A Delsarte–Yudin test of 10 mutually unbiased bases in dimension 19 as a ground state of 1/r⁴ on ℂP¹⁸

N = 190 pure states of a system with 19 levels act as classical particles. Unit vectors x and y have the distance r = √(1 − |⟨x,y⟩|²). The energy E sums 1/r⁴ over all 17955 pairs, and E₀ is its minimum. The candidate is 10 of the 20 mutually unbiased bases that are known to exist here.

Bounds are rounded outwards (lower ones down, upper ones up). Unlike other decimals, differences from a bound (also as percentages) use its printed value.

A vector is orthogonal to the 18 others of its basis, and has squared overlap 1/19 with the 171 in other bases.

With t = |⟨x,y⟩|², a pair has f(t) = 1/(1 − t)². The zonal polynomials of ℂP¹⁸ are P₁ = (19t − 1)/18, P₂ = (210t² − 40t + 1)/171, P₃ = (1771t³ − 693t² + 63t − 1)/1140, … Decimals are calculated from unrounded values, and then rounded.
t | partners n | f | P₁ | P₂ | P₃
0 | 18 | 1 | −1/18 | 1/171 | −1/1140
1/19 | 171 | 361/324 | 0 | −21/6859 | 374/651605
So E/N = ½ Σ n f = 7507/72. The candidate's structure factors S_k = 1 + Σ n P_k are S₁ = 0, S₂ = 210/361, S₃ = 74239/68590, so it's a 1-design. Any configuration's S_k are sums of squares, and for h = Σ c_k P_k,
2E/N = 190c₀ − h(1) + Σ n (f − h) + Σ_(k≥1) c_k S_k.
A bound needs h ≤ f and c₁, c₂, … ≥ 0.

Interpolating f at its own 0, 1/19, 1/19 gives Newton coefficients 1, 703/324, 2527/729, and h = 1819/1620 + (1219/486) P₁ + (6859/2430) P₂. It proves E₀/N ≥ 103.4429, and misses the candidate by (c₂S₂)/2 ≈ 0.821.

With S₁ = 0 the 189 partners have the mean t = 1/21, so Jensen's inequality suggests a tangent there. At t = 1/21, f = 441/400 and f′ = 9261/4000, so the tangent is h = 2646/2375 + (83349/38000) P₁. The slack f − h = (441/4000)(t − 1/21)²(31 − 21t)/(1 − t)² is nonnegative on [0, 1). Hence E₀/N ≥ (190c₀ − h(1))/2 = (190 × 2646/2375 − 1323/400)/2, and
104.1862 ≤ E₀/N ≤ 104.2639.

These bounds differ by 0.0777, which is 3.8% of the 2.05 saved over random positions. Of the slack, 89.8% comes from t = 0 and 10.2% from t = 1/19.